Weighted clusters for the spin-1/2 J–Q model on the trellis lattice with centred triangles, J = (1, 1, 1, 1, 1), Q = 5

Spins 1/2 sit on the infinite trellis lattice with centred triangles. Its 2D cell has four sites (A1, A2, B1, B2), and A1(1,0) is A1 shifted by (1,0) cells. Each cell's eleven bonds form five symmetry classes:
class 1, J₁ = 1: A1–A1(1,0), A2–A2(1,0) (making chains)
class 2, J₂ = 1: A1–A2, A1–A2(1,0) (making chains)
class 3, J₃ = 1: A1–A2(0,1) (making dimers)
class 4, J₄ = 1: A1–B1, A2–B2 (spokes, making dimers)
class 5, J₅ = 1: A1–B2, A1–B2(1,0), A2–B1, A2–B1(−1,0) (spokes, making chains)
H = Σ J Sᵢ·Sⱼ − Q Σ R counts each bond once, with Q = 5 and ħ = 1. Each cell has a term R on the ring A1–A1(1,0)–A2(1,1)–A2(0,1). On a ring 1–2–3–4, R = Π₁₂Π₃₄ + Π₁₄Π₂₃, with the singlet projector Πᵢⱼ = 1/4 − Sᵢ·Sⱼ. Bound the ground-state energy per site, e.

Bounds are rounded outwards (lower ones down, upper ones up). Gaps and percentages come from the printed numbers.

Let c₁, c₂, c₃, c₄, c₅ be the means of ⟨S·S⟩ over each class and r that of ⟨R⟩ over the rings. Then e = 0.5 c₁ + 0.5 c₂ + 0.25 c₃ + 0.5 c₄ + c₅ − 1.25 r. One bond has S·S = −3/4, 1/4 at total spin 0, 1, with levels −0.75, 0.25. R lies between 0 and 3/2. Term by term, e ≥ −(11/4) × 0.75 − (1/4) × 7.5 = −3.9375.

Any state bounds e from above. These repeat a unit along the given cell vectors, perhaps with commuting or disjoint gates on top, so that interval arithmetic can evaluate them on the infinite lattice.
optimized unit | repeated by | e ≤
eight unentangled spins | (2,0) (1,−1) | −0.9375 + 10⁻⁶
one 16-site cluster | (3,−1) (1,1) | −1.8776
one 16-site cluster joined by two 4-site gates | (2,0) (1,−2) | −1.9150

For Anderson's cluster bound, spread one cell's total couplings, 2 for c₁, 2 for c₂, 1 for c₃, 2 for c₄, 4 for c₅ and −5 for r, over the matching terms in a cluster, to make an operator W. Averaged over its symmetry copies, ⟨W⟩ = 4e in the ground state, so e ≥ λ/4 for its lowest eigenvalue λ. The weights can be tuned, and other terms added with weights that cancel over equivalent places, since neither changes that average. These are five of 37 clusters tried with tuned weights, each the best trade-off of bound and simplicity in its size range, except III, picked as a weaker contrast:
I, B1 with its three neighbours and four further sites: B1, A1, A2, A2(1,0), A1(0,−1), A1(1,−1), A2(−1,0), A2(2,0)
II, a class-3 bond with eight of its 14 neighbours: A1, A2(0,1), B1(−1,1), A2(−1,1), A1(−1,1), B2(0,1), A1(0,1), B1(0,1), A2(1,1), A1(−1,0)
III, a square with six of its 20 neighbours: A1, A1(1,0), A2(1,1), A2(0,1), A1(0,1), A2(1,0), B1, B1(1,0), B2(0,1), B2(1,1)
IV, A1 with its eight neighbours and four further sites: A1, B1, A2(0,1), A2, A2(1,0), B2, B2(1,0), A1(1,0), A1(−1,0), A2(1,1), A2(−1,1), A1(0,1), A1(−1,1)
V, a class-3 bond with its 14 neighbours: A1, A2(0,1), B1, B2(0,1), A2, A1(0,1), A2(1,0), A1(−1,1), A1(1,0), A1(−1,0), A2(1,1), A2(−1,1), B2, B1(0,1), B2(1,0), B1(−1,1)

The table has certified lower bounds on e, with the number of free weights in brackets. The gap is from a row's best bound to the best trial state's energy, relative to 1.7588, that state's depth below the infinite-temperature energy −0.15625.
cluster | sites | bonds by class | equal weights | tuned weights | added pair terms | added four-site terms | gap | seconds
I | 8 | 4+2+2+1+2 | −2.5086 | −2.2755 (2) | −2.2754 (3) | −2.2752 (4) | 20% | 0.1
II | 10 | 4+4+2+3+6 | −2.5045 | −1.9770 (14) | −1.9607 (26) | not run | 2.6% | 0.6
III | 10 | 2+4+2+4+4 | −2.7608 | none free | none free | none free | 48% | <0.1
IV | 13 | 6+8+3+3+6 | −2.3107 | −1.9575 (10) | −1.9561 (19) | not run | 2.3% | 6
V | 16 | 6+8+3+6+12 | −2.2401 | −1.9542 (6) | −1.9523 (9) | not run | 2.1% | 27
On V, tuned weights close 88% of the gap from −2.2401 and added pair terms 0.58%. The 8 sites of I beat the 10 of III by 0.4856.

Number the sites of IV from 1 to 13. Each row's terms share its weight evenly.
for | terms | equal weight | mean in a ground state of that W | tuned weight
c₁ | 1–8, 1–9 | 2/3 | −0.221 | 2.68
c₁ | 3–10, 3–11 | 2/3 | −0.222 | −0.7
c₁ | 4–5 | 1/3 | 0.074 | 0.02
c₁ | 12–13 | 1/3 | −0.748 | 0
c₂ | 1–4, 1–5 | 0.5 | 0.025 | 1.71
c₂ | 3–12, 3–13 | 0.5 | −0.0001 | 0
c₂ | 4–9, 5–8 | 0.5 | 0.015 | 0.29
c₂ | 10–12, 11–13 | 0.5 | −0.023 | 0
c₃ | 1–3 | 1/3 | −0.634 | 6.35
c₃ | 8–10, 9–11 | 2/3 | −0.691 | −5.35
c₄ | 1–2 | 2/3 | −0.040 | 1.87
c₄ | 4–6, 5–7 | 4/3 | −0.607 | 0.13
c₅ | 1–6, 1–7 | 4/3 | −0.025 | 2.97
c₅ | 2–4, 2–5 | 4/3 | −0.347 | 0.16
c₅ | 6–9, 7–8 | 4/3 | −0.032 | 0.87
r | 1–8–10–3, 9–1–3–11 | −5 | 1.337 | −5
Equal weights let c₁ be −0.748 on 12–13 but 0.074 on the equivalent 4–5. Tuning gives these two terms the weights 0 and 0.020, and both means become −0.174 in a mixture of the tuned W's lowest states. For total Sᶻ = 1/2, 3/2, 5/2, 7/2, 9/2, W's lowest levels are −7.8312, −7.8312, −7.8302, −7.8294, −7.6120, and no other sector goes below the least of them. With these rounded weights, interval Cholesky factorization proves W ≥ −7.8313, so e ≥ −1.9579. The table's −1.9575 comes from a separate certificate, with the weights tuned to seven decimals.

That optimum still tells apart operators that the lattice makes equivalent. Added terms equalize the set below, the best of up to four tried, using one of the nine further free weights.
added terms | mean beforehand | weight
S·S on 3–6, 3–7 | 0.051 | −0.332
S·S on 6–11, 7–10 | 0.071 | 0.332
The 16 earlier weights are now 3.111, −1.13, 0.019, 0, 1.703, 0, 0.297, 0, 6.246, −5.246, 1.87, 0.13, 2.712, 0.155, 1.133, −5. With this rounding, W ≥ −7.8265, so e ≥ −1.9567, a gain of 0.0012. The table's −1.9561 comes from a separate certificate, with all 19 free weights tuned to seven decimals.

The best lower bound is the table's entry for V with added pair terms, whose certificate isn't printed. So −1.9523 ≤ e ≤ −1.9150, which is 0.9775 to 1.0148 below the unentangled state's −0.9375. Diagonalizing 16 sites with periods (3,−1) (1,1) gives an uncertified −1.9046, which the upper bound rules out for the infinite lattice.
uncertified mean | optimum of cluster V | best trial state | difference × coefficient in e
c₁ | −0.1756 | −0.1432 | 0.0162
c₂ | −0.0142 | 0.0010 | 0.0076
c₃ | −0.6681 | −0.6892 | −0.0053
c₄ | −0.0914 | −0.0439 | 0.0238
c₅ | −0.0566 | −0.0438 | 0.0128
r | 1.2704 | 1.2847 | −0.0179
The last column adds up to 0.0372, which differs from cluster V's gap of 0.0373 owing to rounding.

Retuning cluster IV, without added terms, at other values of Q gives these bounds, beside some of its uncertified means:
Q | e ≥ | r
2 | −1.0352 | 1.16
3 | −1.3335 | 1.22
4 | −1.6426 | 1.25
6 | −2.2759 | 1.28
7 | −2.5964 | 1.29
9 | −3.2417 | 1.29
Used as a trial state at another Q, the original ground state has energy e + (−0.25 r)(Q − 5), which can't be below that row's bound. Since e ≤ −1.9150, Q = 9 gives r ≤ (−3.2417 + 1.9150)/(−1) ≤ 1.327 and Q = 2 gives r ≥ (−1.0352 + 1.9150)/0.75 ≥ 1.173.